The best order of 7 unequal ions in a linear harmonic trap

7 classical particles move on the x axis: 4 of kind A (charge q = 1, trap energy 2x²), 2 of kind B (charge q = 3, trap energy 2x²) and 1 of kind C (charge q = 4, trap energy 1.5x²). A pair at distance r adds qq′/r. Find the order in the ground state, and enclose its energy E₀.

Bounds, including the cost of other orders, are rounded outwards (lower ones down, upper ones up), and the closest rival's energy down and its slack up. Percentages come from the printed bounds.

Clusters first. Write each trap energy as kx²/2. The k total 27, so Lagrange's identity bounds the trap energy below by Σ_pairs kk′r²/54, and each pair can be minimized alone.
pair | number | energy | best r | minimum
AA | 6 | (8/27)r² + 1/r | 1.191 | 1.2599
AB | 8 | (8/27)r² + 3/r | 1.717 | 2.6207
AC | 4 | (2/9)r² + 4/r | 2.08 | 2.8845
BB | 1 | (8/27)r² + 9/r | 2.476 | 5.4514
BC | 2 | (2/9)r² + 12/r | 3 | 6.0000
So E₀ ≥ 57.51. The sum of a triple's three such pair energies has the minimum (certified as below) AAA 4.217 (×4), AAB 6.945 (×12), AAC 7.384 (×6), BAB 10.978 (×4), BAC 11.664 (×8), BBC 18.972 (×1). Each pair lies in 5 triples, and dividing the total by 5 gives E₀ ≥ 60.14. The 35 clusters of 4, divided by 10, give 62.60. The 21 clusters of 5, divided by 10, give 65.00.

In a fixed order each pair energy is convex in x′ − x, so it lies above its tangent at trial positions, a constant force qq′/r². The particles then decouple. With G the net force on one from the others, minimizing kx²/2 − Gx gives E ≥ E_trial − Σ (kx − G)²/(2k) for that whole order. Take BAAAABC at −1.93, −0.98, −0.51, −0.07, 0.37, 1.14, 2.64. For each later particle, a row gives the distance, the pair energy and the force on that particle.
B₁ | 0.95, 3.15789, 3.324 | 1.42, 2.11268, 1.488 | 1.86, 1.6129, 0.867 | 2.3, 1.30435, 0.567 | 3.07, 2.9316, 0.955 | 4.57, 2.62582, 0.575
A₂ | 0.47, 2.12766, 4.527 | 0.91, 1.0989, 1.208 | 1.35, 0.74074, 0.549 | 2.12, 1.41509, 0.667 | 3.62, 1.10497, 0.305
A₃ | 0.44, 2.27273, 5.165 | 0.88, 1.13636, 1.291 | 1.65, 1.81818, 1.102 | 3.15, 1.26984, 0.403
A₄ | 0.44, 2.27273, 5.165 | 1.21, 2.47934, 2.049 | 2.71, 1.47601, 0.545
A₅ | 0.77, 3.8961, 5.06 | 2.27, 1.76211, 0.776
B₆ | 1.5, 8, 5.333
particle | G | kx | slack
B₁ | −7.776 | −7.72 | 0.00039
A₂ | −3.932 | −3.92 | 1.8×10⁻⁵
A₃ | −1.946 | −2.04 | 0.0011
A₄ | −0.519 | −0.28 | 0.0071
A₅ | 1.736 | 1.48 | 0.0082
B₆ | 4.5 | 4.56 | 0.00045
C₇ | 7.937 | 7.92 | 4.8×10⁻⁵
The rows' pair energies sum to 13.74524 + 6.48736 + 6.49711 + 6.22808 + 5.65821 + 8, and the trap adds 23.22800. The minimum for BAAAABC is therefore in [69.826, 69.845].

trial for BAAAABC | lower | upper | gap/E₀
equal spacing 0.8 from −2.3, matched to the equilibrium | −15 | 81 | 137%
equilibrium rounded to 0.1 | 68.0 | 70.0 | 2.9%
equilibrium rounded to 0.01 | 69.826 | 69.845 | 0.027%
equilibrium rounded to 0.001 | 69.84290 | 69.84304 | 0.00020%
Measured from the final upper bound, the cluster bounds leave 18%, 14%, 10% and 6.9%.

The closest rival, BBAAAAC, taken at −2.23, −1.04, −0.3, 0.15, 0.59, 1.08, 2.32, has the unbalanced forces −0.001, 0.059, 0.175, −0.185, 0.073, −0.134, 0.053, so it can't go below its energy less its slack, 70.191 − 0.012 = 70.179. Certifying all 54 orders (up to reflection) at their equilibria, in interval arithmetic, took 0.1 s. The table has the lowest 14 and the highest two.
rank | order | spacings | E, at least
1 | BAAAABC | 0.95, 0.47, 0.44, 0.45, 0.77, 1.50 | 69.84302
2 | BBAAAAC | 1.19, 0.74, 0.44, 0.44, 0.49, 1.25 | 70.190
3 | BAAABAC | 0.95, 0.47, 0.44, 0.68, 0.70, 1.26 | 71.67
4 | BABAAAC | 0.96, 0.68, 0.67, 0.45, 0.48, 1.25 | 71.81
5 | BAABAAC | 0.95, 0.47, 0.65, 0.66, 0.49, 1.25 | 72.28
6 | ABAAABC | 0.70, 0.74, 0.44, 0.45, 0.77, 1.50 | 74.02
7 | BAAAACB | 0.95, 0.47, 0.43, 0.45, 0.86, 1.26 | 74.30
8 | ABAABAC | 0.69, 0.74, 0.45, 0.68, 0.69, 1.26 | 75.99
9 | AABAABC | 0.51, 0.63, 0.68, 0.45, 0.77, 1.49 | 76.32
10 | ABBAAAC | 0.67, 0.99, 0.66, 0.44, 0.48, 1.25 | 76.56
11 | ABABAAC | 0.68, 0.75, 0.67, 0.65, 0.49, 1.25 | 76.76
12 | BAAACAB | 0.95, 0.47, 0.44, 0.75, 0.74, 0.96 | 77.17
13 | AAABABC | 0.51, 0.44, 0.62, 0.67, 0.78, 1.49 | 77.41
14 | AAAABBC | 0.51, 0.44, 0.42, 0.65, 1.03, 1.48 | 77.52
53 | AABBCAA | 0.48, 0.60, 0.92, 1.03, 0.65, 0.48 | 92.85
54 | AABCBAA | 0.48, 0.59, 1.00, 1.00, 0.59, 0.48 | 93.96
The first equilibrium's energy is at most 69.84303. So 69.84302 ≤ E₀ ≤ 69.84303, and the ground state is BAAAABC. Any inequivalent order costs at least 0.34 more, about 0.49% of E₀.